The first gap of the optical superlattice 1.5 cos 2x + 2 cos 4x − 3 cos 6x

An atom on the infinite line has H = −d²/dx² + V with V = 1.5 cos 2x + 2 cos 4x − 3 cos 6x, of period π, in recoil units. Bound the gap between bands 1 and 2.

Bounds are rounded outwards (lower ones down, upper ones up). Percentages, and bounds on the gap for this V, come from the printed numbers.

V is even, so by Floquet theory gap n lies between the levels aₙ and bₙ that grow out of cos nx and sin nx. Here they are a₁ and b₁, of antiperiod π. Subdividing the period proves V ≥ v = −4.83, against −6.5 from the amplitudes alone.

a₁ is the lowest level among cos x, cos 3x, cos 5x, …, where
V cos x = 0.75 cos x + 1.75 cos 3x − 0.5 cos 5x − 1.5 cos 7x
V cos 3x = 1.75 cos x − 1.5 cos 3x + 0.75 cos 5x + cos 7x − 1.5 cos 9x
V cos 5x = −0.5 cos x + 0.75 cos 3x + 0.75 cos 7x + cos 9x − 1.5 cos 11x
Twice the mean of f(H − E)g, for f and g up to cos 5x, is the matrix

  [1.75 − E, 1.75, −0.5]
  [1.75, 7.5 − E, 0.75]
  [−0.5, 0.75, 25 − E]

At E = 1.24 its pivots in Gaussian elimination (exact in sign) are 0.510, 0.255 and −0.563. As one is negative, min–max gives a₁ < 1.24. On the omitted waves H − E ≥ q² + v − E, where q ≥ 7 is the wave number. So the Schur complement is at least the matrix minus Σ uuᵀ/(q² + v − E), with u each wave's column of couplings. For the lower bound take E = 1.17:

omitted | u | denominator
cos 7x | (−1.5, 1, 0.75) | 49 − 4.83 − 1.17 = 43
cos 9x | (0, −1.5, 1) | 81 − 4.83 − 1.17 = 75
cos 11x | (0, 0, −1.5) | 121 − 4.83 − 1.17 = 115

The entries that change are
(1, 1): 0.58 − 2.25/43 ≈ 0.5276744
(1, 2): 1.75 + 1.5/43 ≈ 1.7848837
(1, 3): −0.5 + 1.125/43 ≈ −0.4738372
(2, 2): 6.33 − 1/43 − 2.25/75 ≈ 6.2767442
(2, 3): 0.75 − 0.75/43 + 1.5/75 ≈ 0.7525581
(3, 3): 23.83 − 0.5625/43 − 1/75 − 2.25/115 ≈ 23.7840201

The pivots become 0.528, 0.239 and 0.175. As none is negative, a₁ ≥ 1.17.

b₁ is the lowest level among sin x, sin 3x, sin 5x, …, where
V sin x = −0.75 sin x − 0.25 sin 3x + 2.5 sin 5x − 1.5 sin 7x
V sin 3x = −0.25 sin x + 1.5 sin 3x + 0.75 sin 5x + sin 7x − 1.5 sin 9x
V sin 5x = 2.5 sin x + 0.75 sin 3x + 0.75 sin 7x + sin 9x − 1.5 sin 11x
Up to sin 5x the matrix is

  [0.25 − E, −0.25, 2.5]
  [−0.25, 10.5 − E, 0.75]
  [2.5, 0.75, 25 − E]

At E = 0 its pivots are 0.250, 10.3 and −1.03. As one is negative, b₁ < 0. For the lower bound take E = −0.07:

omitted | u | denominator
sin 7x | (−1.5, 1, 0.75) | 49 − 4.83 + 0.07 = 44.24
sin 9x | (0, −1.5, 1) | 81 − 4.83 + 0.07 = 76.24
sin 11x | (0, 0, −1.5) | 121 − 4.83 + 0.07 = 116.24

The entries that change are
(1, 1): 0.32 − 2.25/44.24 ≈ 0.26914
(1, 2): −0.25 + 1.5/44.24 ≈ −0.21609
(1, 3): 2.5 + 1.125/44.24 ≈ 2.52543
(2, 2): 10.57 − 1/44.24 − 2.25/76.24 ≈ 10.51788
(2, 3): 0.75 − 0.75/44.24 + 1.5/76.24 ≈ 0.75272
(3, 3): 25.07 − 0.5625/44.24 − 1/76.24 − 2.25/116.24 ≈ 25.02481

The pivots become 0.269, 10.3 and 0.581. As none is negative, b₁ ≥ −0.07.

So 1.17 ≤ a₁ − b₁ ≤ 1.31. With other numbers of waves in each sector:

waves | b₁ | a₁ | uncertainty/gap | time
1 | [−0.13, 0.26] | [0.78, 1.76] | 111% | 2 ms
2 | [−0.12, 0.25] | [1.163, 1.260] | 38% | 2 ms
3 | [−0.064, −0.009] | [1.170, 1.240] | 10% | 2 ms
4 | [−0.05868, −0.05818] | [1.1765, 1.1795] | 0.28% | 3 ms
5 | [−0.05867, −0.05835] | [1.176732, 1.176756] | 0.028% | 2 ms
6 | [−0.058653, −0.058639] | [1.176732, 1.176755] | 0.0030% | 2 ms
7 | [−0.05865205, −0.05865196] | [1.17673329, 1.17673369] | 4.0×10⁻⁵% | 2 ms

The gap therefore lies in [1.23538525, 1.23538574].

A band's Wannier function is centred on x = 0 if its two edges have the same parity, and on π/2 otherwise (Kohn, Zak). Certified with up to 24 waves, and rounded outwards:

band | bottom | top | centre
1 | a₀ ≥ −0.52 | b₁ ≤ −0.05 | π/2
2 | a₁ ≥ 1.17 | b₂ ≤ 2.56 | π/2
3 | a₂ ≥ 5.15 | a₃ ≤ 7.94 | 0

Changing one amplitude:

amplitude of cos 6x | a₁ − b₁
3 | [0.970, 0.971]
0 | [1.12, 1.13]
−1.5 | [1.18, 1.19]
−3 | [1.23, 1.24]
−6 | [1.30, 1.31]
−9 | [1.30, 1.31]